A ladder of bounds on the lowest ¹Σ⁺, ³Σ⁺ and ³Π levels of LiH₃⁴⁺ (line with spacings R, 2R/3 and R, R = 1.5 bohr)

Two electrons move in the continuum around fixed nuclei: H(1), Li, H(2) and H(3) lie on a line in that order, with spacings R, 2R/3 and R, where R = 1.5. In atomic units Ĥ = h₁ + h₂ + 1/r₁₂, with h = −∇²/2 − 1/r_H(1) − 3/r_Li − 1/r_H(2) − 1/r_H(3). Energies omit the nuclear repulsion, 3/1 + 1/1.5 + 3/1.5 + 1/2.5 + 3/2.5 + 1/4 ≈ 7.517. The point group is C∞v, of whose rotations about the z axis only multiples of 45° are used to sort the states. In each of the sectors ¹Σ⁺ (totally symmetric), ³Σ⁺ and ³Π (transforming like x), the levels are E₀ ≤ E₁ ≤ …, with each multiplet counted once. Enclose E₀.

Bounds are rounded outwards (lower ones and ρ down, upper ones up). Percentage gaps come from the printed numbers.

The simplest bound unites the centres. With the hydrogen-like g_A = −∇²/2 − 6/r_A, h = (1/6)g_H(1) + (1/2)g_Li + (1/6)g_H(2) + (1/6)g_H(3), so dropping the repulsion and filling each g's shells gives at least −36 for singlets (1s²) and −22.5 for triplets (1s 2s). The states of h below −0.85 are counted by the eigenvalues above 1 of its Birman–Schwinger kernel. Expanding that in 2024 Sturmians, with a bound on the rest, shows that eigenvalue number 31 is at most 0.976, so there are only 30: 10×σ + 6×π + 3×δ + φ. Gaussian orbitals |i⟩ approximate those, and 6×σ + 3×π + δ more allow for correlation. Bounds on their residuals prove h ≥ Σ eᵢ|i⟩⟨i| − 0.85(1 − P), where P projects on all 44. These are the main ones used below, with their radius about the centre of charge, their mean inverse distance from each kind of centre (which shows where they sit) and their e:

orbital | √⟨r²⟩ | ⟨1/r_H(1)⟩ | ⟨1/r_Li⟩ | ⟨1/r_H(2)⟩ | ⟨1/r_H(3)⟩ | e
1σ | 0.646 | 0.65 | 2.99 | 1.05 | 0.41 | −6.583
2σ | 1.31 | 0.57 | 0.95 | 1.41 | 0.64 | −3.446
3σ | 1.86 | 1.08 | 0.89 | 0.57 | 0.41 | −2.851
1π | 1.45 | 0.53 | 0.91 | 0.74 | 0.40 | −2.705
4σ | 2.2 | 0.33 | 0.63 | 0.68 | 1.09 | −2.151
5σ | 2.2 | 0.67 | 0.58 | 0.70 | 0.40 | −1.909
2π | 2.3 | 0.47 | 0.53 | 0.56 | 0.46 | −1.773
3π | 3.0 | 0.39 | 0.49 | 0.43 | 0.32 | −1.465
4π | 3.2 | 0.37 | 0.37 | 0.37 | 0.39 | −1.164

¹Σ⁺ has 16·17/2 (σ⊗σ) + 9·10/2 (π⊗π) + 4·5/2 (δ⊗δ) + 1·2/2 (φ⊗φ) = 192 configurations. ³Σ⁺ has 16·15/2 (σ⊗σ) + 9·8/2 (π⊗π) + 4·3/2 (δ⊗δ) = 162 configurations. ³Π has 16·9 (σ⊗π) + 9·4 (π⊗δ) + 4·1 (δ⊗φ) = 184 configurations. Without repulsion a configuration has its bare energy, the sum of its e. A state with an electron outside P is only known to lie above −6.583 − 0.85 = −7.433, a ceiling on every bound from these orbitals. Bazley's projection restores part of the repulsion: by Cauchy–Schwarz, 1/r₁₂ is at least the operator that is (Q r₁₂ Q)⁻¹ on a set Q of configurations and 0 elsewhere, so that replacement lowers every level.

Alone in Q, a configuration is lifted by 1/⟨r₁₂⟩, which is less than its true ⟨1/r₁₂⟩, while the others stay at their bare energies. The lowest few are:

sector | configuration | bare | ⟨r₁₂⟩ | bare + 1/⟨r₁₂⟩ | ⟨1/r₁₂⟩
¹Σ⁺ | (1σ)² | −6.583 − 6.583 = −13.166 | 0.7283 | −11.79 | 1.87
¹Σ⁺ | 1σ 2σ | −6.583 − 3.446 = −10.029 | 1.339 | −9.28 | 0.998
¹Σ⁺ | 1σ 3σ | −6.583 − 2.851 = −9.434 | 1.684 | −8.84 | 0.830
¹Σ⁺ | 1σ 4σ | −6.583 − 2.151 = −8.734 | 2.325 | −8.30 | 0.605
³Σ⁺ | 1σ 2σ | −6.583 − 3.446 = −10.029 | 1.485 | −9.36 | 0.793
³Σ⁺ | 1σ 3σ | −6.583 − 2.851 = −9.434 | 1.728 | −8.86 | 0.669
³Σ⁺ | 1σ 4σ | −6.583 − 2.151 = −8.734 | 2.350 | −8.31 | 0.520
³Σ⁺ | 1σ 5σ | −6.583 − 1.909 = −8.492 | 2.143 | −8.03 | 0.562
³Π | 1σ 1π | −6.583 − 2.705 = −9.288 | 1.488 | −8.62 | 0.798
³Π | 1σ 2π | −6.583 − 1.773 = −8.356 | 2.228 | −7.91 | 0.523
³Π | 1σ 3π | −6.583 − 1.465 = −8.048 | 2.840 | −7.70 | 0.452
³Π | 1σ 4π | −6.583 − 1.164 = −7.747 | 3.122 | −7.43 | 0.366

With Q made of all configurations of the lowest orbitals (54 s in all), each sector's first two levels are bounded as follows:

orbitals | size of Q in ¹Σ⁺ | E₀ ≥ | E₁ ≥ | size of Q in ³Σ⁺ | E₀ ≥ | E₁ ≥ | size of Q in ³Π | E₀ ≥ | E₁ ≥
1 | 1 | −11.793 | −10.029 | 0 | −10.029 | −9.434 | 0 | −9.288 | −8.356
2 | 3 | −11.780 | −9.434 | 1 | −9.434 | −9.356 | 0 | −9.288 | −8.356
3 | 6 | −11.743 | −9.269 | 3 | −9.346 | −8.851 | 0 | −9.288 | −8.356
5 | 7 | −11.738 | −9.268 | 3 | −9.346 | −8.851 | 3 | −8.612 | −8.356
7 | 16 | −11.722 | −9.232 | 10 | −9.324 | −8.847 | 5 | −8.609 | −8.356
13 | 22 | −11.718 | −9.229 | 13 | −9.323 | −8.846 | 18 | −8.587 | −7.903
18 | 47 | −11.705 | −9.224 | 34 | −9.318 | −8.830 | 36 | −8.586 | −7.901
30 | 83 | −11.699 | −9.219 | 63 | −9.315 | −8.825 | 81 | −8.579 | −7.890
37 | 134 | −11.673 | −9.195 | 109 | −9.307 | −8.821 | 131 | −8.573 | −7.877
44 | 192 | −11.566 | −9.170 | 162 | −9.287 | −8.799 | 184 | −8.548 | −7.874

For a normalized ψ of K symmetrized correlated Gaussians, λ = ⟨Ĥ⟩ is an upper bound and r = (Ĥ − λ)ψ is the residual. If λ < ρ ≤ E₁, then (Ĥ − E₀)(Ĥ − ρ) ≥ 0, which gives Temple's E₀ ≥ λ − ‖r‖²/(ρ − λ). Even with half its kinetic energy, h is certified to stay above −12.2. So with T the electrons' kinetic energy and any s > 0, Ĥ + c ≥ (T + s)/2 for c = 24.4 + s/2. Dividing the product by Ĥ + c discounts the residual's short wavelengths, and gives the weighted bound E₀ ≥ λ − μ(ρ + c)/(ρ − λ) for a certified μ ≥ 2⟨r|(T + s)⁻¹|r⟩. Both norms are rounded up far enough to cover the rounding of λ.

¹Σ⁺ has ρ = −9.17, s = 5 and c = 26.9:

K | λ | ‖r‖² | μ | Temple's bound | weighted bound | seconds
4 | −11.356 | 23.1 | 0.141 | −22.0 | −12.500 | 0.2
8 | −11.417 | 13.2 | 0.0408 | −17.30 | −11.739 | 0.5
16 | −11.4354 | 7.94 | 0.0101 | −14.95 | −11.5145 | 1.0
32 | −11.4390 | 3.79 | 0.00161 | −13.11 | −11.4516 | 2.3
64 | −11.43968 | 1.49 | 0.000180 | −12.097 | −11.44109 | 5.9
128 | −11.439744 | 0.620 | 1.51×10⁻⁵ | −11.713 | −11.439862 | 18
256 | −11.4397495 | 0.305 | 1.69×10⁻⁶ | −11.575 | −11.4397628 | 68

In the last row ρ − λ = 2.2697495, so the weighted bound subtracts 1.69×10⁻⁶·17.73/2.2697495 ≤ 0.0000133.

³Σ⁺ has ρ = −8.799, s = 5 and c = 26.9:

K | λ | ‖r‖² | μ | Temple's bound | weighted bound | seconds
4 | −9.105 | 17.9 | 0.161 | −67.7 | −18.629 | 0.3
8 | −9.203 | 16.7 | 0.122 | −50.6 | −14.670 | 0.5
16 | −9.256 | 10.2 | 0.0395 | −31.6 | −10.821 | 1.0
32 | −9.271 | 5.11 | 0.00815 | −20.1 | −9.584 | 2.1
64 | −9.2748 | 2.12 | 0.00111 | −13.74 | −9.3171 | 5.9
128 | −9.27531 | 0.832 | 0.000124 | −11.03 | −9.28003 | 17
256 | −9.275359 | 0.376 | 1.28×10⁻⁵ | −10.065 | −9.275846 | 62

In the last row ρ − λ = 0.476359, so the weighted bound subtracts 1.28×10⁻⁵·18.101/0.476359 ≤ 0.000487.

³Π has ρ = −7.874, s = 5 and c = 26.9 (its Gaussians also reach ³Φ, which Bazley's bound puts above −7.433):

K | λ | ‖r‖² | μ | Temple's bound | weighted bound | seconds
4 | −8.467 | 16.0 | 0.104 | −35.5 | −11.804 | 0.3
8 | −8.510 | 9.65 | 0.0286 | −23.7 | −9.366 | 0.8
16 | −8.529 | 5.64 | 0.0107 | −17.14 | −8.840 | 1.6
32 | −8.5350 | 2.88 | 0.00201 | −12.90 | −8.5929 | 4.0
64 | −8.5357 | 1.68 | 0.000355 | −11.08 | −8.5460 | 10
128 | −8.53589 | 0.740 | 7.14×10⁻⁵ | −9.66 | −8.53795 | 31
256 | −8.535918 | 0.323 | 1.64×10⁻⁵ | −9.024 | −8.536390 | 110

In the last row ρ − λ = 0.661918, so the weighted bound subtracts 1.64×10⁻⁵·19.026/0.661918 ≤ 0.000472.

Here are the lower bounds together. In brackets is each one's gap to the best upper bound, relative to the ionization energy (the ion's ground energy, from a separate trial function, less this level's upper bound: −6.580 + 11.439 = 4.859 for ¹Σ⁺, −6.580 + 9.275 = 2.695 for ³Σ⁺, −6.580 + 8.535 = 1.955 for ³Π).

method | ¹Σ⁺ | ³Σ⁺ | ³Π
united centres | −36 (505%) | −22.5 (491%) | −22.5 (714%)
bare | −13.166 (36%) | −10.029 (28%) | −9.288 (38%)
Bazley, one configuration | −11.793 (7.3%) | −9.434 (5.9%) | −8.617 (4.1%)
Bazley, 44 orbitals | −11.566 (2.6%) | −9.287 (0.43%) | −8.548 (0.62%)
Temple | −11.575 (2.8%) | −10.065 (29%) | −9.024 (25%)
weighted | −11.4397628 (0.00027%) | −9.275846 (0.018%) | −8.536390 (0.024%)
E₀ ∈ | [−11.4397628, −11.4397495] | [−9.275846, −9.275359] | [−8.536390, −8.535918]

³Σ⁺ − ¹Σ⁺ is in [2.1639035, 2.1644038], and the first row whose bound on ³Σ⁺ proves that order is "bare". ³Π − ¹Σ⁺ is in [2.9033595, 2.9038448], and the first row whose bound on ³Π proves that order is "bare". Adding at least 7.516 for the centres puts ¹Σ⁺ above −3.924, at least 3.298 above separated ground-state Li⁺ + H⁺ + H⁺ + H⁺ (at most −(3 − 5/16)² ≤ −7.222, by a screened 1s² trial function). Adding at least 7.516 for the centres puts ³Σ⁺ above −1.760, at least 3.240 above separated ground-state Li²⁺ + H + H⁺ + H⁺ (−9/2 − 1/2 = −5). The lowest triplet is ³Σ⁺, as the same methods give ³Π ≥ −8.536390, ³Δ ≥ −7.688 and at least −7.433 in every other sector. The last trial functions have these means, which are not bounds (Σ runs over the electrons, and equivalent centres are averaged):

state | kinetic energy | r₁₂ | 1/r₁₂ | Σ1/r_H(1) | Σ1/r_Li | Σ1/r_H(2) | Σ1/r_H(3)
¹Σ⁺ | 7.363 | 0.853 | 1.574 | 1.303 | 5.375 | 2.124 | 0.825
³Σ⁺ | 6.028 | 1.67 | 0.704 | 1.179 | 3.786 | 2.326 | 1.144
³Π | 5.636 | 1.70 | 0.696 | 1.152 | 3.727 | 1.727 | 0.807